Density-matrix conditions for a C₆H₆ cation with one triangle in the Hubbard model

The neutral parent is C₆H₆, with the SMILES C=CC=C1C=C1. Its six carbons, numbered in that order, have one π orbital each, and the six bonds are 1–2–3–4–5–6 and 4–6. The Hamiltonian is H = −Σ tᵢⱼhᵢⱼ + U Σ nᵢ↑nᵢ↓, where hᵢⱼ = Σσ (c†ᵢσ cⱼσ + h.c.) hops along a bond. The hopping tᵢⱼ is 0.9 on 2–3, 4–5 and 4–6, and 1.1 on the other bonds, with U = 1.5.

We bound E₀, the lowest energy of this finite lattice model with five π electrons and any spin, by minimizing ⟨H⟩ under conditions that every two-electron density matrix obeys. The dual solutions are verified in interval arithmetic.

Bounds are rounded outwards (lower ones down, upper ones up). Gaps, gains and their percentages come from the printed numbers.

The Hückel levels are −2.193, −1.374, −0.301, 1.006, 1.100 and 1.763, so five free electrons leave an open shell, with one in the orbital at −0.301. The best determinant found gives E₀ ≤ −5.9763 and a Lanczos vector of spin 1/2 over 300 determinants gives E₀ ≤ −6.1540, a correlation energy of 0.1777.

Averaged over spin rotations and the symmetry (5↔6), the one- and two-electron density matrices have 237 distinct entries, which fix ⟨H⟩ and are tied by ⟨Σnᵢ⟩ = 5 and ⟨c†c(Σnᵢ − 5)⟩ = 0. Condition D asks for ⟨A†A⟩ ≥ 0 for every combination A of products cc, which gives blocks of 21 singlet and 15 triplet pairs. Alone, it lets all 10 electron pairs take the ground state of two electrons with the one-body terms divided by 4. That energy is at least −0.9471 for a singlet and −0.8919 for a triplet, so E₀ ≥ 10×(−0.9471) = −9.4710. This puts 4.44 electrons in one orbital.

Q does the same for c†c†, and G for c†c less a constant, with 36 charge and 36 spin operators. T1 and T2 ask for ⟨A†A + AA†⟩ ≥ 0 with A made of ccc or of c†cc, in which three-electron terms cancel; T2 has 216 spin-½ and 90 spin-3/2 operators. Symmetry splits the blocks further.

conditions | largest block | seconds | E₀ ≥ | gap/correlation energy
DQ | 16 | 0.1 | −6.485 | 186%
DG | 26 | 0.2 | −6.2213 | 38%
DQG | 26 | 0.3 | −6.1986 | 25%
DQG + T1 | 45 | 0.5 | −6.1758 | 12%
DQG + T2 terms within a bond | 32 | 0.3 | −6.1982 | 25%
DQG + T2 terms on any two atoms | 68 | 0.5 | −6.1777 | 13%
DQG + T1 + T2 | 140 | 2.7 | −6.1591 | 2.9%
DQG at Sᶻ = ½, without the spin average | 51 | 1.5 | −6.1649 | 6.1%

The optima found violate the missing conditions by these lowest eigenvalues, for A with a unit vector of coefficients over distinct products of spin orbitals.

optimum | Q (singlet, triplet) | G (charge, spin) | T1 (spin ½, 3/2) | T2 (spin ½, 3/2)
D | −1.4, −1.4 | −1.7, −6.7 | −1.5, −1.5 | −6.7, −6.7
DQ | imposed | −0.056, −0.091 | −0.041, −0.021 | −0.11, −0.10
DG | −0.046, ≥ 0 | imposed | −0.050, −0.0064 | −0.082, −0.013
DQG | imposed | imposed | −0.0089, −0.0080 | −0.013, −0.012
DQG + T1 | imposed | imposed | imposed | −0.0051, −0.0041

A most violated T2 operator at the DQG optimum has 10%, 54% and 36% of its weight on one, two and three atoms. Of the 0.0395 that T1 and T2 gain together, T1 alone brings 58% and T2 within bonds 1%. Taking one block out of DQG lowers its unrounded bound by 0.093 for G's spin block, 0.036 for D's singlets, 0.023 for Q's singlets, 0.011 for G's charge block and 0.003 for D's triplets, and by under 0.001 for Q's triplets. Some of the uncertified optimal moments compare with the symmetry-averaged trial state's as follows.

moment | DQ | DQG | all five | trial state
⟨n₁⟩ | 0.890 | 0.905 | 0.908 | 0.908
⟨n₂⟩ | 0.929 | 0.940 | 0.944 | 0.944
⟨n₃⟩ | 0.896 | 0.903 | 0.906 | 0.907
⟨n₄⟩ | 0.779 | 0.764 | 0.759 | 0.758
⟨n₅⟩ | 0.753 | 0.744 | 0.741 | 0.741
⟨n₁↑n₁↓⟩ | 0.078 | 0.110 | 0.119 | 0.120
⟨n₂↑n₂↓⟩ | 0.119 | 0.164 | 0.169 | 0.170
⟨n₃↑n₃↓⟩ | 0.071 | 0.111 | 0.124 | 0.126
⟨n₄↑n₄↓⟩ | 0.054 | 0.099 | 0.112 | 0.113
⟨n₅↑n₅↓⟩ | 0.048 | 0.093 | 0.097 | 0.098
⟨h₁₂⟩ | 1.547 | 1.538 | 1.555 | 1.558
⟨h₂₃⟩ | 1.019 | 1.041 | 1.028 | 1.026
⟨h₃₄⟩ | 1.033 | 1.043 | 1.052 | 1.051
⟨h₄₅⟩ | 0.994 | 1.025 | 1.031 | 1.032
⟨h₅₆⟩ | 1.424 | 1.438 | 1.444 | 1.446
⟨S₁·S₂⟩ | −0.454 | −0.337 | −0.332 | −0.331
⟨S₂·S₃⟩ | −0.228 | −0.169 | −0.148 | −0.146
⟨S₃·S₄⟩ | −0.202 | −0.128 | −0.120 | −0.118
⟨S₄·S₅⟩ | −0.181 | −0.123 | −0.116 | −0.115
natural occupation 2 | 1.958 | 1.958 | 1.960 | 1.961
natural occupation 3 | 0.959 | 0.981 | 0.992 | 0.994
natural occupation 4 | 0.042 | 0.040 | 0.038 | 0.037

As U varies, the first three rungs give these lower bounds.

U | best determinant | trial spin | E₀ ≤ | DQ | DG | DQG | last gap/correlation energy
−4 | −11.713 | 1/2 | −12.677 | −40.937 | −13.714 | −13.678 | 104%
1 | −6.456 | 1/2 | −6.537 | −6.720 | −6.571 | −6.559 | 27%
2 | −5.509 | 1/2 | −5.811 | −6.297 | −5.921 | −5.888 | 25%
4 | −3.988 | 1/2 | −4.794 | −5.818 | −5.101 | −5.029 | 29%
8 | −2.649 | 1/2 | −3.774 | −5.412 | −4.426 | −4.291 | 46%
16 | −2.059 | 1/2 | −3.051 | −5.152 | −4.035 | −3.854 | 81%